H in a magnetic field of 4 and in a tube of radius 2, m = −1, odd in z: a short moment bootstrap, with its complete proof

An electron moves at distance r from a charge 1 fixed at the origin, and at distance ρ from the z axis. A magnetic field of strength 4 is parallel to z. In the symmetric gauge, and with spin left out, it adds 4²/8 times the squared distance from the axis, and 4/2 times the angular momentum about it. A hard wall confines it to ρ ≤ 2. E is the lowest level with angular momentum −1 about the z axis that is odd in z. In atomic units
  H = −∇²/2 + V, with V = −1/r − 2 + 2ρ².
A large variational calculation gives E ≈ 1.77284 (computed). The task is to bound E from below without a basis set, by a proof that can be checked by hand.

The configurations are 0 ≤ ρ ≤ r with ρ ≤ 2. The lowest state is unique and has no nodes beyond those that its symmetry forces, so it is χ times a function of r and ρ, where χ = (x − iy)z. As ∇²χ = 0, ∇²(χf) = χΔf, where Δf = ∇²f + 2∇χ·∇f/χ. Then
  |∇r|² = 1, |∇ρ|² = 1, ∇r·∇ρ = ρ/r, Δr = 6/r, Δρ = 3/ρ.

Let ψ be the lowest state, ⟨X⟩ the mean of X with weight |ψ|², and g = ∇ ln(ψ/χ). For any function f, ⟨f(H − E)⟩ = 0, which after integrating by parts reads
  ⟨f|g|²/2 + f(V − E) − Δf/4⟩ = 0.
For any vector field Y, integrating by parts gives
  ⟨Y·g + div Y/2⟩ = 0,
where div includes the weight |χ|², so that div(h∇v) = ∇h·∇v + hΔv. Here Y and ∇f must stay bounded near the charges, have no jumps, and grow at most like a power, so that no boundary term is left. The bootstrap keeps a few of these identities, forgets that they come from a wave function, and allows any probability distribution of the configuration and of g that satisfies them. The bound is the lowest energy of any allowed distribution. An identity that this distribution already satisfies can't improve it alone. One that it violates may not either, if other distributions tie with it. To prove a bound, add the identities with multipliers, so that f and Y become sums. Completing the square in g gives
  ⟨f(V − E) − Δf/4 + div Y/2 − |Y|²/(2f)⟩ ≤ 0, provided that f ≥ 0.
So if the function in these brackets is nowhere negative with E₀ in place of E, then (E − E₀)⟨f⟩ ≥ 0, and E ≥ E₀. “Proved” means that this was verified rigorously for all configurations by Bernstein subdivision. Proved bounds are rounded outwards. Limits are for ε → 0⁺, and a vanishing probability can still add to a mean that is large there. The distributions are rounded, so they meet even the kept identities only to within about 3% of their terms.

Each round scans a list of 10 simple identities for single additions, taking each f with its matching Y. It also looks for groups, by adding all the identities up to some degree and, if they gain, dropping the least useful in turn. It sets aside additions that gain too little, are numerically doubtful, or would bring more than 6 new identities or 9 in all. Of the rest it keeps the one with the largest estimate of ln(old gap/new gap)/(n + 1), even if another has a better bound. Here n is the number of identities added, and the gap is to the computed E. Any other additions shown are picked afterwards, and only if their bounds are worse and don't nearly tie. The tests on the distributions also come afterwards, and play no part in the choice.

Start with (1) and (2):
  (1) f = 1: ⟨|g|²⟩/2 − ⟨1/r⟩ − 2 + 2⟨ρ²⟩ − E = 0.
  (2) Y = ∇r: ⟨∇r·g⟩ + 3⟨1/r⟩ = 0.
With f = 1 and Y = 0.4∇r, E ≥ −2.1 is proved.

Round 1. Some of the candidate identities:
  (3) f = ρ²: ⟨ρ²|g|²⟩/2 − 2 − ⟨ρ²/r⟩ − 2⟨ρ²⟩ + 2⟨ρ⁴⟩ − E⟨ρ²⟩ = 0.
  (4) Y = ρ²∇r: ⟨ρ²∇r·g⟩ + 4⟨ρ²/r⟩ = 0.
  (5) f = r: ⟨r|g|²⟩/2 − 3⟨1/r⟩/2 − 1 − 2⟨r⟩ + 2⟨rρ²⟩ − E⟨r⟩ = 0.
  (6) Y = r∇r: ⟨r∇r·g⟩ + 7/2 = 0.
  (7) Y = ρ∇ρ: ⟨ρ∇ρ·g⟩ + 2 = 0.
  (8) f = r²: ⟨r²|g|²⟩/2 − 7/2 − ⟨r⟩ − 2⟨r²⟩ + 2⟨r²ρ²⟩ − E⟨r²⟩ = 0.
  (9) Y = r²∇r: ⟨r²∇r·g⟩ + 4⟨r⟩ = 0.
Adding identities to those kept so far would give (computed):
  (3) and (4): E ≥ −1.6
  (5) and (6): no gain (meaning under about 1% of what is left to gain)
  (7): E ≥ 1.4
  (8) and (9): no gain
Keep (7). With f = 1 and Y = 0.45∇r + 1.76ρ∇ρ, E ≥ 1.4 is proved.
The allowed distribution with the lowest energy is about this one (computed), which no wave function has:
  probability 0.72 at r = 1.14, ρ = 1.14 (perpendicular to the axis), with g = −0.45∇r − 2.01∇ρ
  probability 0.28 at r = 1/ε, ρ = 0 (far away, along the axis), with g = −0.45∇r

Round 2. Some of the candidate identities, tested on this distribution with E = 1.4:
  (5) as above.
    Here the left side tends to −∞.
  (6) as above.
    Here the left side tends to −∞.
  (8) as above.
    Here the left side tends to −∞.
  (9) as above.
    Here the left side tends to −∞.
  (3) as above.
    Here the left side is 2.83 − 2.00 − 0.82 − 1.87 + 2.43 − 1.31 ≈ −0.74.
  (4) as above.
    Here the left side is −2.30 + 3.28 ≈ 0.98.
Adding identities to those kept so far would give (computed):
  (5) and (6): no gain
  (8) and (9): no gain
  (3) and (4): E ≥ 1.58
Keep (3) and (4). Leaving one of them out would give, for example (computed):
  (3) alone: E ≥ 1.42
  (4) alone: E ≥ 1.47
With f = 1 + 0.08ρ² and Y = (0.334 + 0.3ρ²)∇r + 1.92ρ∇ρ, E ≥ 1.576 is proved.
The allowed distribution with the lowest energy is about this one (computed), which no wave function has:
  probability 0.58 at r = 1/ε + 0.6, ρ = 0.6 (far away, along the axis), with g = −0.43∇r − 1.12∇ρ
  probability 0.42 at r = 1.31, ρ = 1.31 (perpendicular to the axis), with g = −0.746∇r − 2.21∇ρ
  probability 0.17ε at r = ε, ρ = 0 (at the origin, along the axis), with g = −0.334∇r

Round 3. Some of the candidate identities, tested on this distribution with E = 1.576:
  (5) as above.
    Here the left side tends to −∞.
  (6) as above.
    Here the left side tends to −∞.
  (10) Y = rρ∇ρ: ⟨rρ∇ρ·g⟩ + 2⟨r⟩ + ⟨ρ²/r⟩/2 = 0.
    Here the left side tends to +∞.
  (8) as above.
    Here the left side tends to −∞.
  (9) as above.
    Here the left side tends to −∞.
Adding identities to those kept so far would give (computed):
  (5), (6) and (10): E ≥ 1.698
  (8) and (9): no gain
Keep (5), (6) and (10). Leaving one of them out would give, for example (computed):
  (5) and (6) alone: no gain
  (5) and (10) alone: E ≥ 1.613
With none left out, the optimum is near f = 1 + 1.23r + 0.000985ρ² and Y = (0.948 + 0.953r + 0.00438ρ²)∇r + (1.01ρ + 2.45rρ)∇ρ.
One more round was tried, but did not end in a better proved bound. The best bound proved along the way, by Bernstein subdivision, is E ≥ 1.696, with f = 1 + 1.25r and Y = (0.96 + 0.97r)∇r + (0.998ρ + 2.5rρ)∇ρ.

For a short proof, settle for E₀ = 1.69. Try larger and larger scales for the multipliers, rounding them to whole numbers one at a time and optimizing the rest again. The shortest proof found has f = 25 + 31r and Y = (24 + 24r)∇r + (25ρ + 62rρ)∇ρ. Then
  Δf = 186/r
  div Y = 144/r + 268 + 248r + 62ρ²/r
  |Y|² = (24 + 24r)² + (25ρ + 62rρ)² + 2ρ(24 + 24r)(25ρ + 62rρ)/r
  U = f(V − E₀) − Δf/4 + div Y/2 = 0.5/r + 10.75 + 9.61r + 31ρ²/r + 50ρ² + 62rρ²
No term of f is negative, so it remains to show that 2fU ≥ |Y|². Multiply by D = 50r, which is positive:
  2DU = 50 + 1075r + 961r² + 3100ρ² + 5000rρ² + 6200r²ρ²
  D|Y|² = 28800r + 57600r² + 60000ρ² + 28800r³ + 240050rρ² + 303800r²ρ² + 192200r³ρ²
  N = D(2fU − |Y|²) = 1250 − 375r − 250r² + 17500ρ² + 991r³ − 18950rρ² + 6200r²ρ²
N/(Df²) is lowest near r = 1.4, ρ = 0, so try simple squares, including some that are small there, along with factors that can't be negative in any configuration, and choose among them by linear programming:
  N = 10(10 + 153ρ²)(3 − 2r)² + 10r(7 − 5r)² + 590r(r² − ρ²) + 350 + 335r + 50r² + 3730ρ² + 151r³ + 80r²ρ²
In the final forms, every term is a product of squares and of factors that are nonnegative in the allowed ranges, so N ≥ 0 everywhere, and E ≥ 1.69.